Delsarte–Yudin bounds for 48 particles on the sphere S² with the dome-shaped repulsion max(0, 1 − (r/1.4)²)²

N = 48 classical particles lie on the unit sphere in ℝ³, and r is the chord between two. The energy E sums max(0, 1 − (r/1.4)²)² over all 1128 pairs, and E₀ is its minimum. Particles may coincide.

Bounds are rounded outwards (lower ones down, upper ones up). Gaps and the slack on the trial come from the printed bounds.

Write max(0, 1 − (r/1.4)²)² as f(t), with t = x·y = 1 − r²/2. The zonal polynomials of S² are P₁ = t, P₂ = (3t² − 1)/2, P₃ = (5t³ − 3t)/2, P₄ = (35t⁴ − 30t² + 3)/8, P₅ = (63t⁵ − 70t³ + 15t)/8, … By the addition theorem, each structure factor S_k = 1 + (1/24) Σ_pairs P_k(t) is a sum of squares. For h = Σ c_k P_k,
E = 1152 c₀ − 24 h(1) + Σ_pairs (f − h) + 24 Σ_(k≥1) c_k S_k,
so E₀ ≥ 1152 c₀ − 24 h(1) if h ≤ f and c₁, c₂, … ≥ 0. Numerically f = 0.163 + 0.370 P₁ + 0.334 P₂ + 0.152 P₃ + 0.00390 P₄ − 0.0297 P₅ − 0.00211 P₆ + 0.0121 P₇ + … The negative P₅ term rules out h = f.

Linear programs find h, and interval arithmetic proves h ≤ f. The dual optimum (uncertified) gives a particle w partners at each contact point t, and its first negative S_k shows the least degree worth trying next. Up to degree 1 nothing beats h = 0 noticeably.
degree | t (w) with w ≥ 0.01 | f(t) | lower bound | next S_k ≤ −0.002 (k ≤ 30) | seconds
2 | −1 (11.7), 0.304 (35.3) | 0, 0.084 | 71.2 | S₃ = −24 | 0.03
3 | −0.73 (16.3), 0.227 (25.7), 1 (5) | 0, 0.045, 1 | 147.97 | S₇ = −2.2 | 0.02
7 | −0.766 (14.3), −0.434 (1.3), 0.2 (26.1), 1 (5.3) | 0, 0, 0.034, 1 | 148.79 | S₁₁ = −0.95 | 0.03
11 | −0.758 (14.9), −0.307 (0.89), 0.189 (20.4), 0.254 (5.6), 1 (5.3) | 0, 0, 0.03, 0.057, 1 | 148.87 | – | 0.03

The best of 300 descents puts the particles on 9 sites, to within r = 0.02: 6 sites holding 6 and 3 sites holding 4. Pairs of sites lie at t = −0.741 (×6), −0.726 (×6), −1/2 (×3), 0.098 (×3), 0.177 (×6), 0.370 (×12). Its S_k start 0, 0.0028, 0.090, 2.5, 18, 3.5, 0.0014. Its verified energy gives 148.87 ≤ E₀ ≤ 151.03. Random positions average 184.24, so the correlation energy (the amount that the upper bound saves) is 33.21. Relative to the correlation energy, the gap is 240% at degree 2, 9.2% at 3, 6.7% at 7 and 6.5% at 11.

A short certificate is exactly
h = 0.14996 + 0.3518 P₁ + 0.3073 P₂ + 0.1513 P₃ + 0.0121 P₆ + 0.0274 P₇,
with h ≤ f proved on 16 subintervals. It has h(1) = 0.99986 against f(1) = 1, so E₀ ≥ 148.75. Its slack on the trial is 2.28. From unrounded values, the S_k supply 60.7% of that, including S₃ (14.5%) and S₆ (45.3%). The table shares out the rest, assigning the trial's pairs to the nearest local minimum of f − h.
t | P₁, P₂, P₃, P₆, P₇ | f | h | pairs | share of slack
−0.765 | −0.765, 0.378, 0.028, −0.321, 0.096 | 0 | −0.00003 | 360 | 3.7%
−0.434 | −0.434, −0.217, 0.447, 0.322, −0.071 | 0 | −0.00002 | 48 | 0.8%
0.199 | 0.199, −0.441, −0.279, −0.083, −0.293 | 0.03336 | 0.03335 | 612 | 34.1%
1 | 1, 1, 1, 1, 1 | 1.00000 | 0.99986 | 108 | 0.7%

The same h gives E₀ ≥ 0.07498N² − 0.49993N for every N.
N | lower | trial's sites × occupancy | upper
46 | 135.66 | 3×6 + 4×5 + 2×4 | 138.10
47 | 142.13 | 4×6 + 3×5 + 2×4 | 144.47
48 | 148.75 | 6×6 + 3×4 | 151.03
49 | 155.53 | 6×6 + 1×5 + 2×4 | 157.87
50 | 162.45 | 6×6 + 2×5 + 1×4 | 164.91

Must particles come close? If all pairs have r ≥ r₀, h ≤ f is only needed there, and degree 30 gives E ≥ 149.11 for r₀ = 0.05, E ≥ 149.93 for r₀ = 0.1 and E ≥ 154.79 for r₀ = 0.2. The last exceeds the upper bound, so every ground state has a pair with r < 0.2.